Boundary terms in a cluster bound for the pair-hopping model on a two-dimensional net with triangles, four-rings and three sites per cell at n = 1

Spin-½ electrons move on an infinite two-dimensional lattice with sites A, B and C in each cell. Each cell's bonds, with the far end's cell offset in brackets, are of four types:
  α: A–B
  β: A–C, B–C
  γ: A–B(1,0), B–A(1,1)
  δ: B–A(0,1)
Coordination numbers are 5 for A and B, and 2 for C.

  H = Σ_bonds [−t T_ij − W P_ij],

with T_ij = Σ_σ (c†_iσ c_jσ + h.c.), n_i = n_i↑ + n_i↓ and P_ij = c†_i↑ c†_i↓ c_j↓ c_j↑ + h.c. Here t = 1 and W = 2. There is n = 1 electron per site, and e is the ground-state energy per site.

Take the cluster A00 A10 B10 C10 A11 A21, with sites numbered 1 to 6 in that order. Sites are named by position, so B10 is site B of cell (1,0). Which equalities between the means of equivalent operators raise its lower bound on e most, once the weights of H's own terms are optimized?

Bounds are rounded outwards (lower ones down, upper ones up). Gaps and percentages come from the printed numbers.

Averaging a ground state over the lattice's symmetries keeps its energy and gives equivalent terms equal means. The equivalent sites are A ~ B. So if a cluster operator h has the same total coefficient, for each type of term, as one cell of H − μ Σ n_i, then 3e − 3μ = ⟨h⟩, which is at least the lowest level λ of h over all sectors of particle number and Sᶻ. Each bound has its own best μ, and a cluster's means refer to a mixture of the lowest states of h with the right density. The cluster has the bonds α 23, β 24 34, γ 13 36, δ 35. Equal weights give
  h = −(T_13 + T_23 + T_24 + T_34 + T_35 + T_36) − 2(P_13 + P_23 + P_24 + P_34 + P_35 + P_36) − μ[0.4(n_1 + n_2 + n_3 + n_5 + n_6) + n_4],
and e ≥ −3.2891 at μ ≈ 0.24. The largest sector has 400 states. Some of the means that should agree are (uncertified)
  T_24 1.392, T_34 0.420;
  P_24 0.663, P_34 0.313;
  n_1 1.031, n_2 0.932, n_3 0.975, n_5 1.031.
The optimized weights, at μ = 0.23, round to
  h = −T_23 − 0.56 T_24 − 1.44 T_34 − 2(T_13 + T_36)/2 − T_35 − 2 P_23 − 0.14 P_24 − 3.86 P_34 − 4(P_13 + P_36)/2 − 2 P_35 − 0.04(n_1 + n_6)/2 − 0.18 n_2 − 0.22 n_3 − 0.02 n_5 − 0.23 n_4.
With 0, 1, 2, … electrons the lowest levels are about 0.00, −2.80, −8.25, −8.29, −9.55, −9.16, −9.981, −9.26, −9.73, −8.44, −8.60, −3.57, −1.38. The proved minimum gives e ≥ [−9.9813 + 0.23 × 3]/3 = −3.0971.

Upper bounds come from trial states. Uncorrelated sites, filled at random, have energy 0. A BCS state (on-site pair amplitudes up to 0.43) gives e ≤ −2.5448. Separate strips holding 8/9 of the bonds, in matrix-product states of bond dimension 120, give e ≤ −2.5097. A gap is the distance from a lower bound to −2.5448, relative to the energy 2.5448 gained over the uncorrelated sites.

If operators F and G are equivalent in the lattice, a multiple of F − G may be added to h, and the best one forces ⟨F⟩ = ⟨G⟩. Below, operators are averaged over the permutations generated by (1 6). We write d_i = n_i↑ n_i↓, X_ij = Σ_σ (c†_iσ c_jσ + h.c.) n_i,−σ and Y_ij = Σ_σ (c†_iσ c_jσ + h.c.)(n_i,−σ − n_j,−σ)². For the five types of operator whose means disagree most, among simple ones on up to three orbitals, imposing just the most violated relation gives
  T_15 − T_12, with mean 0.231: e ≥ −3.0936;
  Y_15 − Y_12, with mean 0.208: e ≥ −3.0941;
  X_51 − X_12, with mean 0.100: e ≥ −3.0942;
  X_15 − X_21, with mean 0.098: e ≥ −3.0944;
  n_4 d_2 − n_4 d_3, with mean 0.078: e ≥ −3.0714.
Each step below makes such trials and keeps the best, reoptimizing all coefficients. An arrow is a translation, and ~ another symmetry.
step | F | G | their sites | ⟨F⟩, ⟨G⟩ before | both after | lower bound | its rise as a share of the starting gap
1 | n_4 d_2 | n_4 d_3 | C10 A10 ~ C10 B10 | 0.353, 0.275 | 0.291 | −3.0714 | 4.7%
2 | P_15 | P_12 | A00 A11 ~ A00 A10 | 0.591, 0.479 | 0.526 | −3.0452 | 4.7%
3 | n_3 d_1 | n_1 d_3 | B10 A00 ~ A00 B10 | 0.416, 0.348 | 0.369 | −2.9997 | 8.2%
4 | n_3 d_5 | n_5 d_3 | B10 A11 ~ A11 B10 | 0.394, 0.330 | 0.345 | −2.9893 | 1.9%
5 | X_15 | X_21 | A00 A11 ~ A10 A00 | 0.034, −0.202 | −0.106 | −2.9851 | 0.8%
6 | Y_24 | Y_34 | A10 C10 ~ B10 C10 | 0.677, 0.656 | 0.660 | −2.9827 | 0.4%
7 | Y_12 | Y_15 | A00 A10 ~ A00 A11 | −0.149, −0.234 | −0.210 | −2.9807 | 0.4%
8 | d_1 | d_3 | A00 ~ B10 | 0.443, 0.435 | 0.435 | −2.9775 | 0.6%
9 | n_1 d_2 | n_5 d_1 | A00 A10 ~ A11 A00 | 0.357, 0.341 | 0.347 | −2.9767 | 0.1%

At step 3 the largest mismatch, 0.237 between T_15 and T_12, would have gained 0.0021, against 0.0455 for the one kept.

Optimizing the weights of H's terms imposes 5 relations and gives −3.0971. Whole families, with S_i the spin at i, S_ij = ½ c†_i σ c_j + h.c. (σ being the Pauli matrices) and R_kij = c†_k↑ c†_k↓ (c_i↓ c_j↑ + c_j↓ c_i↑) + h.c., add to that:
family | more relations | lower bound | share of that gap closed
+ n_i d_j | 7 | −2.9940 | 19%
+ d_i | 3 | −2.9962 | 18%
+ n_i n_j | 2 | −3.0712 | 4.7%
+ d_i d_j | 2 | −3.0724 | 4.5%
+ X_ij | 7 | −3.0834 | 2.5%
+ P_ij | 1 | −3.0853 | 2.1%
+ Y_ij | 2 | −3.0874 | 1.8%
+ T_ij | 1 | −3.0936 | 0.6%
+ S_i·S_j | 2 | −3.0941 | 0.5%
+ d_k T_ij | 1 | −3.0953 | 0.3%
+ n_k S_i·S_j | 1 | −3.0963 | 0.1%
+ S_k·S_ij | 1 | −3.0969 | 0.04%
+ the families on up to two orbitals together | 27 | −2.9728 | 23%
+ the families on up to three orbitals together | 33 | −2.9726 | 23%
The first eight families' largest mismatches at the optimized weights are n_4 d_2 0.353 against n_4 d_3 0.275; d_1 0.481 against d_3 0.409; n_2 n_4 0.787 against n_3 n_4 0.719; d_2 d_4 0.165 against d_3 d_4 0.126; X_51 −0.010 against X_12 −0.110; P_15 0.587 against P_12 0.525; Y_15 0.052 against Y_12 −0.156; T_15 0.056 against T_12 −0.175.
The families d_k S_i·S_j, n_k T_ij and R_kij, with three relations in all, gain next to nothing alone and have no row. The last row took 1 s from a warm start, and the nine chosen relations reach 97% of its gain over their starting point.

The gap 0.4278 of the best bound splits among the terms of H by the difference of their uncertified means:
term | coefficient per site | mean in the bound | in the best trial state | part of the gap
T_ij on α bonds | −1/3 | 0.39234 | 0.39486 | −0.0008
P_ij on α bonds | −2/3 | 0.41770 | 0.36900 | 0.0325
T_ij on β bonds | −2/3 | 0.72136 | 0.69100 | 0.0202
P_ij on β bonds | −4/3 | 0.52229 | 0.42076 | 0.1354
T_ij on γ bonds | −2/3 | 0.47371 | 0.40545 | 0.0455
P_ij on γ bonds | −4/3 | 0.44156 | 0.37006 | 0.0953
T_ij on δ bonds | −1/3 | 0.51525 | 0.40542 | 0.0366
P_ij on δ bonds | −2/3 | 0.46463 | 0.37006 | 0.0630
These approximate parts add up to 0.4277.

Result: −2.9726 ≤ e ≤ −2.5448, a gap of 17%. The lower bound comes from adding the families on up to three orbitals together, by a separate certificate that is not shown.